Nine impenetrable particles of unequal masses

Point particles of masses 4, 2, 4, 3, 2, 6, 6, 4 and 4 keep that order in a hard box of length 1. H = −Σ(1/mᵢ)∂ᵢ², and ψ vanishes at every contact, so this is a billiard in a 9-simplex. Bound its ground energy E, in units of π².

Bounds are rounded outwards (lower ones down, upper ones up). Percentages come from the printed bounds.

Equal masses m are free fermions with E = 285/m, and adding mass lowers E, so 95/2 ≤ E ≤ 285/2.

Let s₀, …, s₉ be the gaps. Their product φ is positive, and its local energy Hφ/φ, whose minimum is a lower bound (Barta), is 1/(2s₀s₁) + 1/(s₁s₂) + 1/(2s₂s₃) + 2/(3s₃s₄) + 1/(s₄s₅) + 1/(3s₅s₆) + 1/(3s₆s₇) + 1/(2s₇s₈) + 1/(2s₈s₉). Apply AM–GM with the weights (7, 8, 5, 6, 8, 4, 5, 5, 7)/55. The resulting monomial is least at s = (7, 15, 13, 11, 14, 12, 9, 10, 12, 7)/110, so π²E ≥ 8×55³/(7¹⁴·9⁹·10¹⁰·11¹¹·12²⁴·13¹³·14¹⁴·15¹⁵·16¹⁶·18⁶·20¹⁰·24⁴·28¹⁴·30⁵)^(1/55), or E ≥ 49.54.

Dropping the kinetic energy of every (k + 1)-th particle turns it into a wall that may stand anywhere. A block between walls costs e/length², and by Hölder the blocks together cost at least (Σ∛e)³. Unequal blocks are triangles and tetrahedra, certified by finite elements. Their e and all cube roots are rounded down.

k | frozen particles | blocks' masses and e | cost
1 | 1, 3, 5, 7, 9 | (2) 1/2; (3) 1/3; (6) 1/6; (4) 1/4 | (0.793 + 0.693 + 0.550 + 0.629)³ ≥ 18.92
1 | 2, 4, 6, 8 | (4) 1/4; (4) 1/4; (2) 1/2; (6) 1/6; (4) 1/4 | (0.629 + 0.629 + 0.793 + 0.550 + 0.629)³ ≥ 33.69
2 | 1, 4, 7 | (2, 4) 1.821; (2, 6) 1.555; (4, 4) 5/4 | (1.221 + 1.158 + 1.077)³ ≥ 41.27
2 | 2, 5, 8 | (4) 1/4; (4, 3) 1.450; (6, 6) 5/6; (4) 1/4 | (0.629 + 1.131 + 0.941 + 0.629)³ ≥ 36.92
2 | 3, 6, 9 | (4, 2) 1.821; (3, 2) 2.062; (6, 4) 1.031 | (1.221 + 1.272 + 1.010)³ ≥ 42.98
3 | 1, 5, 9 | (2, 4, 3) 5.043; (6, 6, 4) 2.713 | (1.714 + 1.394)³ ≥ 30.02
3 | 2, 6 | (4) 1/4; (4, 3, 2) 4.953; (6, 4, 4) 3.062 | (0.629 + 1.704 + 1.452)³ ≥ 54.22
3 | 3, 7 | (4, 2) 1.821; (3, 2, 6) 4.358; (4, 4) 5/4 | (1.221 + 1.633 + 1.077)³ ≥ 60.74
3 | 4, 8 | (4, 2, 4) 4.446; (2, 6, 6) 3.665; (4) 1/4 | (1.644 + 1.541 + 0.629)³ ≥ 55.48

Each particle moves in k of its k + 1 rows, so E ≥ 18.92 + 33.69 ≥ 52.61, E ≥ (41.27 + 36.92 + 42.98)/2 ≥ 60.58 and E ≥ (30.02 + 54.22 + 60.74 + 55.48)/3 ≥ 66.82. From above, try Πsᵃ, with a power a for each gap.

gap | adjacent Σ1/m | a | Σ(1/m)/(2a − 1) | mean s
s₀ | 1/4 | 5/4 | 1/6 | 3.5/40.5 = 0.086
s₁ | 1/4 + 1/2 = 3/4 | 7/4 | 3/10 | 4.5/40.5 = 0.111
s₂ | 1/2 + 1/4 = 3/4 | 7/4 | 3/10 | 4.5/40.5 = 0.111
s₃ | 1/4 + 1/3 = 7/12 | 3/2 | 7/24 | 4/40.5 = 0.099
s₄ | 1/3 + 1/2 = 5/6 | 7/4 | 1/3 | 4.5/40.5 = 0.111
s₅ | 1/2 + 1/6 = 2/3 | 7/4 | 4/15 | 4.5/40.5 = 0.111
s₆ | 1/6 + 1/6 = 1/3 | 5/4 | 2/9 | 3.5/40.5 = 0.086
s₇ | 1/6 + 1/4 = 5/12 | 3/2 | 5/24 | 4/40.5 = 0.099
s₈ | 1/4 + 1/4 = 1/2 | 3/2 | 1/4 | 4/40.5 = 0.099
s₉ | 1/4 | 5/4 | 1/6 | 3.5/40.5 = 0.086

With Σ(2a + 1) = 40.5 and the fourth column's sum, Dirichlet's integral gives π²E ≤ 39.5×38.5×(451/180)/4. A polynomial factor improves on it:

degree | terms | E ≤ | excess over 66.82 | time
0 | 1 | 96.52 | 44% | 5 ms
1 | 10 | 95.56 | 43% | 5 ms
2 | 55 | 88.95 | 33% | 9 ms
3 | 220 | 87.00 | 30% | 60 ms

So 66.82 ≤ E ≤ 87.00, where the lower bound is that of k = 3. The last trial state has the mean gaps (0.079, 0.114, 0.115, 0.106, 0.119, 0.111, 0.087, 0.093, 0.098, 0.078).